Free energy of the three-state Potts ferromagnet on a two-dimensional net with coordination 2 and 5

The infinite net has sites A, B and C in each cell (x,y). The bonds are A–A(0,1), A–B, A–C, A–C(−1,0), B–C, C–C(0,1) and their translates, where a bare letter means cell 0. Each site has one of the colours a, b, c, and δᵢⱼ is 1 for equal colours and 0 otherwise. The Boltzmann weight has a factor 2^δᵢⱼ for each bond. Z sums these weights on a box of N sites with free boundaries. Bound p = lim (ln Z)/N, which is −βf per site.

Bounds are rounded outwards (lower ones down, upper ones up). Gaps and percentages come from the printed numbers.

Give the states a, b, c independent probabilities (11/13, 1/13, 1/13) on A and C; (3/5, 1/5, 1/5) on B. By Gibbs–Bogoliubov, p is at least any state's entropy plus its mean log weight, here 0.6741 + 1.3294 ln 2, so p ≥ 1.5955.

Order the sites by y, then x, then letter, and write the weight as a product of one factor W per site, which depends on that site and on a few earlier ones, its shield. Summing over the last site turns its W into a number R(shield), and so on backwards, so each site multiplies Z by between min R and max R. Moving a positive factor from some sites in one W to their translates in another leaves p unchanged, and can make R more even. Each site is numbered 0, and its shield 1, 2, … is the first k of its list, but always includes those before the semicolon, with which it interacts.
A: C(−1,0), A(0,−1); C(0,−1), A(1,−1), C(1,−1), A(−1,0), A(2,−1), C(−2,0)
B: A; C(0,−1), A(1,−1), C(1,−1), A(2,−1), C(−1,0), C(2,−1), A(−1,0)
C: B, A, C(0,−1); A(1,−1), C(1,−1), A(2,−1), C(−1,0), C(2,−1)
Shield states are listed up to permuting the colours.

With nothing moved, only the sites that interact with site 0 matter.
A: W = 2^(δ₀₁ + δ₀₂), so R(aa) = 4 + 2 = 6, R(ab) = 2×2 + 1 = 5.
B: W = 2^δ₀₁, and R = 2 + 2 = 4 always.
C: W = 2^(δ₀₁ + δ₀₂ + δ₀₃), so R(aaa) = 8 + 2 = 10, R(aab) = R(aba) = R(abb) = 4 + 2 + 1 = 7, R(abc) = 3×2 = 6.
Hence 5 × 4 × 6 ≤ e^(3p) ≤ 6 × 4 × 10, and 1.595 ≤ p ≤ 1.827.

At k = 1, move factors from 1,2 of C to 0,1 of B.
A: W = 2^(δ₀₁ + δ₀₂), so R(aa) = 4 + 2 = 6, R(ab) = 2×2 + 1 = 5.
B: W = 2^δ₀₁ · (5/4)^δ₀₁, and R = 5/2 + 2 = 9/2 always.
C: W = 2^(δ₀₁ + δ₀₂ + δ₀₃) · (4/5)^δ₁₂, so R(aaa) = 32/5 + 2×4/5 = 8, R(aab) = 16/5 + 8/5 + 4/5 = 28/5, R(aba) = R(abb) = 4 + 2 + 1 = 7, R(abc) = 3×2 = 6.
Hence 5 × 9/2 × 28/5 ≤ e^(3p) ≤ 6 × 9/2 × 8, and 1.612 ≤ p ≤ 1.792.

At k = 2, move factors from 1,2 of C to 0,1 of B and 1,3 of C to 0,2 of B.
A: W = 2^(δ₀₁ + δ₀₂), so R(aa) = 4 + 2 = 6, R(ab) = 2×2 + 1 = 5.
B: W = 2^δ₀₁ · (6/5)^(δ₀₁ + δ₀₂), so R(aa) = 72/25 + 2 = 122/25, R(ab) = 12/5 + 6/5 + 1 = 23/5.
C: W = 2^(δ₀₁ + δ₀₂ + δ₀₃) · (5/6)^(δ₁₂ + δ₁₃), so R(aaa) = 50/9 + 2×25/36 = 125/18, R(aab) = R(aba) = 10/3 + 5/3 + 5/6 = 35/6, R(abb) = 2 + 4 + 1 = 7, R(abc) = 3×2 = 6.
Hence 5 × 23/5 × 35/6 ≤ e^(3p) ≤ 6 × 122/25 × 7, and 1.633 ≤ p ≤ 1.775.

At k = 3, move factors from 2,3 of A to 2,0 of C; 1,2 of B to 0,3 of A; 2,3 of C to 0,3 of A; 1,2 of C to 0,1 of B and 1,3 of C to 0,2 of B.
A: W = 2^(δ₀₁ + δ₀₂) · (18/19)^δ₂₃ · (17/16)^δ₀₃ · (6/5)^δ₀₃, so R(aaa) = 459/95 + 2×18/19 = 639/95, R(aab) = 4 + 51/40 + 1 = 251/40, R(aba) = 51/20 + 2 + 1 = 111/20, R(abb) = 36/19 + 459/190 + 18/19 = 999/190, R(abc) = 2×2 + 51/40 = 211/40.
B: W = 2^δ₀₁ · (16/17)^δ₁₂ · (6/5)^δ₀₁ · (13/11)^δ₀₂, so R(aaa) = R(aab) = 2496/935 + 2×16/17 = 4256/935, R(aba) = R(abb) = R(abc) = 12/5 + 13/11 + 1 = 252/55.
C: W = 2^(δ₀₁ + δ₀₂ + δ₀₃) · (19/18)^δ₀₂ · (5/6)^(δ₁₂ + δ₂₃) · (11/13)^δ₁₃, so R(aaa) = 4.9620 + 2×0.5876 ≈ 6.137, R(aab) = R(abb) = 3.519 + 1.667 + 0.833 = 6.019, R(aba) = 3.385 + 1.786 + 0.846 = 6.017, R(abc) = 2×2.000 + 2.111 = 6.111.
Hence, rounding outwards, 999/190 × 4256/935 × 6.017 ≤ e^(3p) ≤ 639/95 × 252/55 × 6.138, and 1.656 ≤ p ≤ 1.748.

At k = 4, move factors from 1,2 of A to 0,4 of C; 2,3 of A to 2,0 of C; 1,2 of B to 0,3 of A; 2,3 of C to 0,3 of A; 3,4 of C to 1,0 of A; 1,2 of C to 0,1 of B and 1,3 of C to 0,2 of B.
A: W = 2^(δ₀₁ + δ₀₂) · (14/17)^δ₁₂ · (16/17)^δ₂₃ · (15/14)^δ₀₃ · (13/11)^δ₀₃ · (25/24)^δ₀₁, so R(aaaa) = R(aaab) = 4.0893 + 2×0.7751 ≈ 5.640, R(aaba) = R(aabb) = R(aabc) = 3.431 + 1.043 + 0.824 = 5.298, R(abaa) = R(abab) = R(abac) = 2.638 + 2.000 + 1 = 5.638, R(abba) = R(abbb) = R(abbc) = 1.961 + 2.383 + 0.941 = 5.285, R(abca) = R(abcb) = R(abcc) = 2.0833 + 2.0000 + 1.2662 ≈ 5.350.
B: W = 2^δ₀₁ · (14/15)^δ₁₂ · (16/13)^δ₀₁ · (11/9)^δ₀₂, so R(aaaa) = R(aaab) = R(aaba) = R(aabb) = R(aabc) = 2.8080 + 2×0.9333 ≈ 4.675, and otherwise R = 4.684.
C: W = 2^(δ₀₁ + δ₀₂ + δ₀₃) · (17/14)^δ₀₄ · (17/16)^δ₀₂ · (11/13)^δ₂₃ · (24/25)^δ₃₄ · (13/16)^δ₁₂ · (9/11)^δ₁₃, so R(aaaa) = 5.574 + 2×0.540 = 6.654, R(aaab) = 6.027, R(aaba) = 6.631, R(aabb) = 3.315 + 1.894 + 0.780 = 5.989, R(aabc) = 6.065, R(abaa) = 6.270, R(abab) = 6.202, R(abac) = 6.005, R(abba) = 6.497, R(abbb) = 6.629, R(abbc) = 6.316, R(abca) = 6.554, R(abcb) = 6.580, R(abcc) = 6.291.
Hence, rounding outwards, 5.285 × 4.674 × 5.989 ≤ e^(3p) ≤ 5.640 × 4.684 × 6.654, and 1.665 ≤ p ≤ 1.724.

Next, arbitrary moved factors are optimized for each side separately, the lower one by a local search. The upper bound is then the Markov entropy decomposition, which replaces the entropy per site by that of a site given its shield. Gaps are relative to Δ = p − 1.5607, the gain over uniformly random states, which is 0.132 at the midpoint of the best bounds.
k | shield states | p ≥ | p ≤ | gap/Δ | time
1 | 8 | 1.632 | 1.773 | 107% | 0.2 s
2 | 9 | 1.640 | 1.773 | 101% | 0.2 s
3 | 15 | 1.660 | 1.734 | 56% | 0.2 s
4 | 42 | 1.680 | 1.708 | 21% | 0.3 s
5 | 123 | 1.686 | 1.701 | 11% | 0.5 s
6 | 366 | 1.6885 | 1.6985 | 7.6% | 2 s
7 | 1,095 | 1.6902 | 1.6955 | 4.0% | 14 s
8 | 3,282 | 1.6910 | 1.6944 | 2.6% | 14 s

Adding A(1,−1) for A, C(1,−1) for B and A(1,−1) for C at k = 4 divides the gap by 2.6, while adding C(0,−1) for B at k = 2 removes 5.7% of it. The Bethe approximation, 1.6740, lies 13% of Δ below the best lower bound. At k = 6, the upper bound is 1.827 with nothing moved, no better with one-site factors, 1.7026 with pairs, 1.6993 with triples and 1.6985 with four-site factors, as with all factors.

The local distribution that attains the k = 8 upper bound has, uncertified, ⟨δᵢⱼ⟩ = 0.561, against 0.665 in the product state. With the weight 2^(δᵢⱼ) changed to w^(δᵢⱼ), w = 20/11 gives p ≤ 1.5922 and w = 11/5 gives p ≤ 1.8072. As p is convex in ln w, with slope 2⟨δᵢⱼ⟩, chords to p ≥ 1.6910 prove 0.518 ≤ ⟨δᵢⱼ⟩ ≤ 0.610, averaged over bonds. For the entropy s = p − 2⟨δᵢⱼ⟩ ln(2) that means 0.84 ≤ s ≤ 0.98, out of ln 3 = 1.099.